Delsarte–Yudin bounds for 99 axes on ℝP⁸ with the long-range repulsion −r

N = 99 undirected axes in ℝ⁹ act as classical particles. Two at an angle θ have the distance r = sin θ. The energy E sums −r over all 4851 pairs, and E₀ is its minimum.

Bounds are rounded outwards (lower ones down, upper ones up). Gaps come from the printed bounds, and shares of the gap are rounded so that they add up.

With t = cos²θ, a pair has f(t) = −(1 − t)^(1/2). The zonal polynomials of ℝP⁸ are P₁ = (9t − 1)/8, P₂ = (143t² − 66t + 3)/80, P₃ = (221t³ − 195t² + 39t − 1)/64, P₄ = (969t⁴ − 1292t³ + 510t² − 60t + 1)/128, … By the addition theorem, each structure factor S_k = 1 + (2/99) Σ_pairs P_k(t) is a sum of squares. For h = Σ c_k P_k,
E = 4900.5 c₀ − 49.5 h(1) + Σ_pairs (f − h) + 49.5 Σ_(k≥1) c_k S_k,
so E₀ ≥ 4900.5 c₀ − 49.5 h(1) if h ≤ f and c₁, c₂, … ≥ 0.

Where should h touch f? The uniform moments are ⟨t^j⟩ = 1/9, 1/33, 5/429, … If S₁ to S_m vanished, a particle's 98 partners would have Σ t^j = 99⟨t^j⟩ − 1 = 10, 2, 2/13, … up to j = m. Rule m, the Gauss or Radau quadrature for these sums, puts w partners at each root t of a polynomial. As f's derivatives are nonnegative, its Hermite interpolant there is an h ≤ f. Each has c_k ≥ 0, and proves E₀ ≥ 49.5 Σ w f. The last column is the rule's own 1 + Σ w P_(m+1)(t), which no real configuration can make negative. All entries are calculated from the unrounded t and w.
m | polynomial | t (w) | f(t) | lower bound | S_(m+1)
1 | 49t − 5 | 0.102 (98) | −0.9476 | −4596.85 | −1.8
2 | t(5t − 1) | 0 (48), 1/5 (50) | −1.000, −0.8944 | −4589.708 | 0.85
At m = 3, 39t² + 2t − 1 has a root outside (0, 1). Rule 2 has S₄ = 1.6, S₅ = 0.47, S₆ = 1.3, S₇ = 0.93, S₈ = 0.98, and nothing negative up to k = 14, so by duality those degrees add nothing.

For an explicit h of degree 2, round the nodes to 0, 0.2, 0.2 (doubled where h is tangent). Calculated unrounded and shown to 6 decimals, f's divided differences are
order 0: −1, −0.894427, −0.894427
order 1: 0.527864, 0.559017
order 2: 0.155765
h = −1 + 0.527864t + 0.155765t(t − 0.2)
= −1 + 0.496711t + 0.155765t²
= −0.94009 + 0.505424 P₁ + 0.087141 P₂.
Here f − h = t(t − 0.2)² f⁽³⁾(ξ)/6 ≥ 0, h(1) = −0.3475 and E₀ ≥ −4589.71.

The best of 297 numerical descents has, numerically, 99 inequivalent sites, with t from 0 to 0.334. Its verified energy gives −4589.708 ≤ E₀ ≤ −4589.478. Random positions average −4557.82, so the correlation energy (the amount that the upper bound saves) is 31.66. Relative to the correlation energy, the gap is 23% at degree 1 and 0.73% at 2.

Of the remaining gap of 0.230, Σ (f − h) supplies 96.3% (all shares are uncertified, and from unrounded values). Here the trial's pairs are assigned to the relaxed optimum's nearest shell in t:
r | partners, relaxed | partners, trial | share of gap
0.894 | 50.0 | 43.33 | 51.0%
1.000 | 48.0 | 54.67 | 45.3%
The S_k supply 3.7%. Forbidding P_k at degree 2 adds the last column to the relative gap. A 0 means zero within the solvers' tolerance.
k | c_k | relaxed S_k | trial S_k | share of gap | loss
1 | 0.505 | 0 | 3.0×10⁻⁶ | under 0.1% | 825%
2 | 0.0871 | 0 | 0.0019 | 3.7% | 23%

No slack term can exceed the gap, so a ground state has every r ≥ 0.12 (by interval bounds on the last f − h; the trial's least is 0.816) and S₁ ≤ 0.230/(49.5c₁) ≤ 0.0093.